Three bosons on a ring with two barriers

Three bosons (ħ = m = 1) move in the continuum on a ring of circumference 8, with −4 ≤ x ≤ 4, in the potential v(x) = χ[−2.25, −1.75] + 0.2χ[1.5, 2.5], where χ is 1 on its interval and 0 elsewhere. They have the softened dipolar repulsion w(r) = 2/(r² + 0.5625)^(3/2) along the chord r = (8/π)|sin(πΔx/8)|. E is the lowest level without flux. What does a flux Φ of half a quantum do?

Bounds, including those on w and one-particle levels, are rounded outwards (lower ones down, upper ones up). Tabulated gaps come from the printed numbers.

The lowest one-particle levels are:
Φ | orbital | free wavenumber | energy to first order in v | certified at least
0 | 1 | 0 | 0 + 0.088 | 0.069
0 | 2, 3 | ±(1/4)π | 0.308 + 0.088 ± 0.083 | 0.312, 0.463
0 | 4, 5 | ±(1/2)π | 1.234 + 0.088 ± 0.072 | 1.248, 1.395
½ | 1, 2 | ±(1/8)π | 0.077 + 0.087 ± 0.038 | 0.122, 0.169
Dropping w gives E ≥ 3 × 0.069 = 0.207, and w ≥ w(8/π) ≥ 0.106 for each of three pairs raises that to 0.525.

A preliminary trial state gives E ≤ 1.62. Bazley's inequality w ≥ P[P(w + c)⁻¹P]⁻¹P − c holds for any projection P and shift c > 0. If P keeps the orbital products with energy under the cutoff 1.62 + 3c, all others stay at or above 1.62, and a finite matrix gives the bound. Projected singly, the pairs in the orbitals (1,1,1), even or odd under exchange, would trade means for harmonic means:
pair | number | ⟨w⟩ | 1/⟨1/(w + 0.3)⟩ − 0.3
(1,1) even | 3 | 0.963 | 0.363
First order is about 0.207 + 3 × 0.963 ≈ 3.096. The cutoff 2.52 keeps 22 states and gives 1.574. The best trial state's main configurations in the first eight orbitals have these uncertified weights.
orbitals | energy | in that matrix's lowest state | in the best trial state
(1,1,1) | 3 × 0.069 = 0.207 | 0.6553 | 0.5586
(1,2,2) | 0.069 + 2 × 0.312 = 0.693 | 0.1337 | 0.1419
(1,3,3) | 0.069 + 2 × 0.463 = 0.995 | 0.0854 | 0.1009
(2,3,4) | 0.312 + 0.463 + 1.248 = 2.023 | 0.0467 | 0.0676
(2,2,5) | 2 × 0.312 + 1.395 = 2.019 | 0.0270 | 0.0405
(1,1,3) | 2 × 0.069 + 0.463 = 0.601 | 0.0300 | 0.0286
(3,3,5) | 2 × 0.463 + 1.395 = 2.321 | 0.0116 | 0.0183
all others | – | 0.0103 | 0.0436

Rayleigh–Ritz gives upper bounds, and gaps are relative to w's effect, 1.40.
c | cutoff | states | lower | upper | gap | time
0.3 | 2.52 | 22 | 1.57 | 1.76 | 14% | 40 ms
1 | 4.62 | 55 | 1.6077 | 1.6139 | 0.44% | 40 ms
3 | 10.62 | 174 | 1.61140 | 1.61158 | 0.013% | 60 ms
7 | 22.62 | 509 | 1.611505 | 1.611528 | 0.0016% | 0.17 s
15 | 46.62 | 1472 | 1.611507 | 1.611527 | 0.0014% | 1.5 s
At the fixed cutoff 22.62, c = 0.35 gives 1.611492, c = 3.5 gives 1.611503, c = 7 gives 1.611505 and c = 7.7 gives only the omitted states' 22.62 − 3 × 7.7 = −0.48. Altogether 1.611507 ≤ E ≤ 1.611527. Even without w, the enclosures of the orbital energies would leave a gap of 1.3×10⁻⁵.

The same method encloses the other state.
state | bound without w | main orbitals and weight | lower | upper | minus E
lowest level at Φ = ½ | 0.366 | (1,2,2), 35% | 1.797946 | 1.797962 | [0.186419, 0.186455]
The flux raises the ground state by between 0.186419 and 0.186455.

Other repulsions give:
w | ground state at Φ = 0 | at Φ = ½ | shift
0.2/(r² + 0.5625)^(3/2) | [0.45229, 0.45235] | [0.63824, 0.63829] | [0.18589, 0.18600]
0.5/(r² + 0.5625)^(3/2) | [0.73066, 0.73078] | [0.92283, 0.92293] | [0.19205, 0.19227]
1/(r² + 0.5625)^(3/2) | [1.08626, 1.08637] | [1.27834, 1.27845] | [0.19197, 0.19219]
3/(r² + 0.5625)^(3/2) | [2.03382, 2.03386] | [2.21602, 2.21605] | [0.18216, 0.18223]